Bounds on C₃¹⁶⁺ (isosceles triangle with apex angle 90°, R = 0.5 bohr) carried over from other molecules

Two electrons move in the continuum around fixed nuclei: C(1) and C(3) are each a distance R from C(2), at an angle of 90°, where R = 0.5. In atomic units Ĥ = h₁ + h₂ + 1/r₁₂, with h = −∇²/2 − 6/r_C(1) − 6/r_C(2) − 6/r_C(3). Energies omit the nuclear repulsion, 2·36/0.5 + 36/0.7071 ≈ 194.912. The point group is C2v, with C(1) at (0, 0.35, −0.12), C(2) at (0, 0, 0.24) and C(3) at (0, −0.35, −0.12). How well do certified results for other charges and sizes bound the energy E of its lowest singlet and triplet, with no new integral?

Bounds are rounded outwards (lower ones down, upper ones up), with L/κ and its weighted sum rounded down and the cost of missing charge up. Percentages come from the printed numbers.

Let another molecule have the certified lower bound L, and fit on some of these centres when enlarged κ times. Scaling gives κT − ΣZ/r + 1/r₁₂ ≥ L/κ with its charges Z, where T is the kinetic energy. Averaging over equivalent placings shares those charges out. From a library of solved molecules of comparable charge and size, a linear program picks some, with weights w that use no more repulsion than Ĥ has (Σw ≤ 1), and leave a share t = 1 − Σwκ ≥ 0 of T. If charges totalling z are missing once w is rounded down, they and tT are bounded like a hydrogenic atom, which costs z²/t for singlets and 5z²/(8t) for triplets. Then E is at least Σ wL/κ less that cost. Each row names a molecule, its charges and the centres that it is put on, and κ is the first two centres' distance here over that in the molecule (rounded up if irrational).

singlets of diatomics | L | κ | Z at C(1) | Z at C(2) | L/κ | w
Ne₂¹⁸⁺ (10, 10) on C(1), C(3) | −154.873 | 0.707107/0.4 ≈ 1.76777 | 10 | 0 | −87.610 | 0.057
Ne₂¹⁸⁺ (10, 10) on C(1), C(2) | −141.214 | 0.5/0.5 = 1 | 5 | 10 | −141.214 | 0.6
N₂¹²⁺ (7, 7) on C(1), C(3) | −65.942 | 0.707107/0.8 ≈ 0.88389 | 7 | 0 | −74.605 | 0.315
O₂¹⁴⁺ (8, 8) on C(1), C(3) | −79.077 | 0.707107/1 ≈ 0.70711 | 8 | 0 | −111.832 | 0.026
weighted sum |  | 0.9975731 | 5.983 | 6 | −116.1304 | 0.998

With z = 2·0.017 and t = 0.0024269, E ≥ −116.1304 − 0.4764 = −116.6068.

singlets of up to three centres | L | κ | Z at C(1) | Z at C(2) | L/κ | w
B₃¹³⁺ (5, 5, 5) on C(1), C(2), C(3) | −43.979 | 0.5/1 = 0.5 | 5 | 5 | −87.958 | 0.8
Ne₂¹⁸⁺ (10, 10) on C(1), C(3) | −154.873 | 0.707107/0.4 ≈ 1.76777 | 10 | 0 | −87.610 | 0.2
weighted sum |  | 0.753554 | 6 | 4 | −87.8884 | 1

With z = 2 and t = 0.246446, E ≥ −87.8884 − 16.2308 = −104.1192. From above, the library's best singlet trial function for this shape, that of B₃¹³⁺ (5, 5, 5) on C(1), C(2), C(3), with κ = 5/6, has T ≤ 21.873, 1/r₁₂ ≤ 2.349 and Σ1/r ≥ 4.777 at C(1)/C(3) and 7.251 at C(2), so E ≤ 21.873/(5/6)² + (2.349 − 12·4.777 − 6·7.251)/(5/6) ≤ −86.680.

triplets of diatomics | L | κ | Z at C(1) | Z at C(2) | L/κ | w
Ne₂¹⁸⁺ (10, 10) on C(1), C(2) | −146.584 | 0.5/0.4 = 1.25 | 5 | 10 | −117.268 | 0.468
Ne₂¹⁸⁺ (10, 10) on C(1), C(2) | −138.079 | 0.5/0.5 = 1 | 5 | 10 | −138.079 | 0.131
ON¹³⁺ (8, 7) on C(1), C(3) | −70.569 | 0.707107/1 ≈ 0.70711 | 7.5 | 0 | −99.800 | 0.4
weighted sum |  | 0.998844 | 5.995 | 5.99 | −112.8898 | 0.999

With z = 2·0.005 + 0.01 and t = 0.001156, E ≥ −112.8898 − 0.2163 = −113.1061.

triplets of up to three centres | L | κ | Z at C(1) | Z at C(2) | L/κ | w
B₃¹³⁺ (5, 5, 5) on C(1), C(2), C(3) | −55.265 | 0.5/0.6 = 5/6 | 5 | 5 | −66.318 | 0.524
B₃¹³⁺ (5, 5, 5) on C(1), C(2), C(3) | −43.022 | 0.5/1 = 0.5 | 5 | 5 | −86.044 | 0.475
weighted sum |  | 809/1200 | 4.995 | 4.995 | −75.6216 | 0.999

With z = 2·1.005 + 1.005 and t = 391/1200, E ≥ −75.6216 − 17.4365 = −93.0581. From above, the library's best triplet trial function for this shape, that of B₃¹³⁺ (5, 5, 5) on C(1), C(2), C(3), with κ = 5/6, has T ≤ 27.481, 1/r₁₂ ≤ 1.488 and Σ1/r ≥ 5.688 at C(1)/C(3) and 5.469 at C(2), so E ≤ 27.481/(5/6)² + (1.488 − 12·5.688 − 6·5.469)/(5/6) ≤ −79.925.

Solving this system directly shows the losses. In brackets is each bound's distance from the direct upper bound, relative to the ionization energy (the ion's ground energy, from a separate trial function, less this level's upper bound: −44.838 + 86.688 = 41.850 for ¹A₁, −44.838 + 79.938 = 35.100 for ³B₂):

spin | direct enclosure | direct, without electron repulsion | carried lower bounds | carried upper bound
singlet | [−86.688518, −86.688326] | −89.686 (7.2%) | −116.6068 (71%), −104.1192 (42%) | −86.680 (0.020%)
triplet | [−79.938283, −79.938129] | −81.757 (5.2%) | −113.1061 (94%), −93.0581 (37%) | −79.925 (0.037%)